The order of the low levels of Li₂⁴⁺ beside a charge −1/2 (line, R = 1.25 bohr)

Two electrons move in the continuum around fixed point charges: Li(1), Li(2) and X lie on a line in that order, with spacing R, where R = 1.25. In atomic units Ĥ = h₁ + h₂ + 1/r₁₂, with h = −∇²/2 − 3/r_Li(1) − 3/r_Li(2) + (1/2)/r_X. Energies omit the Coulomb energy among the centres, −(3/2)/1.25 + 9/1.25 − (3/2)/2.5 = 5.4. The point group is C∞v, of whose rotations about the z axis only multiples of 45° are used to sort the states. Levels are numbered 1¹Σ⁺, 2¹Σ⁺, … in each sector. How much of their order can be proved?

Bounds are rounded outwards (lower ones down, upper ones up). Gaps come from the printed numbers.

The states of h below −1.36 are counted by the eigenvalues above 1 of its Birman–Schwinger kernel. Expanding that in 1518 Sturmians, with a bound on the rest, shows that eigenvalue number 14 is at most 0.954, so there are only 13: 5×σ + 3×π + δ. Gaussian orbitals |i⟩ approximate those, and 3×σ + 2×π more allow for correlation. Bounds on their residuals prove h ≥ Σ eᵢ|i⟩⟨i| − 1.36(1 − P), where P projects on all 20. These are the main ones used below, with their radius about the centre of |charge|, their mean inverse distance from each kind of centre (which shows where they sit) and their e:

orbital | √⟨r²⟩ | ⟨1/r_Li(1)⟩ | ⟨1/r_Li(2)⟩ | ⟨1/r_X⟩ | e
1σ | 0.782 | 2.08 | 1.71 | 0.54 | −7.100
2σ | 0.852 | 1.86 | 2.20 | 0.63 | −5.981
1π | 1.32 | 0.90 | 0.86 | 0.48 | −2.989
3σ | 1.89 | 0.81 | 0.63 | 0.41 | −2.430
4σ | 1.6 | 0.96 | 0.95 | 0.49 | −2.233

Without repulsion a configuration has its bare energy, the sum of its e. A state with an electron outside P is only known to lie above −7.100 − 1.36 = −8.460, a ceiling on every bound from these orbitals. Bazley's projection restores part of the repulsion: by Cauchy–Schwarz, 1/r₁₂ is at least the operator that is (Q r₁₂ Q)⁻¹ on a set Q of configurations and 0 elsewhere, so that replacement lowers every level. Here Q holds all 400 products, and the true Ĥ in the same space gives upper bounds (9.9 s). Each gap is relative to the level's distance below the one-electron ion at −7.099.

level | leading configuration (uncertified) | its bare energy | lower | upper | gap
1¹Σ⁺ | (1σ)² 94% | −7.100 − 7.100 = −14.200 | −12.995 | −12.935 | 1.0%
1³Σ⁺ | 1σ 2σ over 99% | −7.100 − 5.981 = −13.081 | −12.280 | −12.265 | 0.29%
2¹Σ⁺ | 1σ 2σ 96% | −7.100 − 5.981 = −13.081 | −11.466 | −11.283 | 4.4%
3¹Σ⁺ | (2σ)² 91% | −5.981 − 5.981 = −11.962 | −10.674 | −10.530 | 4.2%
1³Π | 1σ 1π 98% | −7.100 − 2.989 = −10.089 | −9.340 | −9.318 | 0.99%
1¹Π | 1σ 1π 96% | −7.100 − 2.989 = −10.089 | −9.247 | −9.197 | 2.4%
2³Σ⁺ | 1σ 3σ 99% | −7.100 − 2.430 = −9.530 | −8.950 | −8.924 | 1.4%
4¹Σ⁺ | 1σ 3σ 96% | −7.100 − 2.430 = −9.530 | −8.896 | −8.837 | 3.4%
3³Σ⁺ | 1σ 4σ 82% | −7.100 − 2.233 = −9.333 | −8.649 | −8.597 | 3.5%
5¹Σ⁺ | 1σ 4σ 56% | −7.100 − 2.233 = −9.333 | −8.597 | −8.515 | 5.8%

The same calculation puts every other level at −8.460 or above, so exactly 5·1 + 1·2 + 3·3 + 1·6 = 22 states lie lower, counting each level's spin and spatial degeneracy. The proved order is 1¹Σ⁺ < 1³Σ⁺ < 2¹Σ⁺ < 3¹Σ⁺ < 1³Π < 1¹Π < 2³Σ⁺ < 4¹Σ⁺ < {3³Σ⁺, 5¹Σ⁺}, with overlapping enclosures in braces.

Separate Temple–Lehmann bounds with correlated Gaussians narrow 1¹Σ⁺ to [−12.9398395, −12.9397905], 1³Σ⁺ to [−12.2662221, −12.2662040] and 1³Π to [−9.322238, −9.321690].

Where one configuration makes up at least half of both a triplet and a singlet of the same symmetry, the best of these enclosures test Hund's rule. The means are those of the pure configuration in each spin:

configuration | levels | ⟨r₁₂⟩ | ⟨1/r₁₂⟩ | singlet − triplet | lower level
1σ 2σ | 1³Σ⁺, 2¹Σ⁺ | 1.34, 0.715 | 0.825, 1.91 | [0.8002040, 0.9832221] | triplet
1σ 1π | 1³Π, 1¹Π | 1.46, 1.32 | 0.801, 0.969 | [0.074690, 0.125238] | triplet
1σ 3σ | 2³Σ⁺, 4¹Σ⁺ | 1.86, 1.83 | 0.623, 0.728 | [0.028, 0.113] | triplet
1σ 4σ | 3³Σ⁺, 5¹Σ⁺ | 1.53, 1.49 | 0.793, 0.955 | [0.000, 0.134] | undecided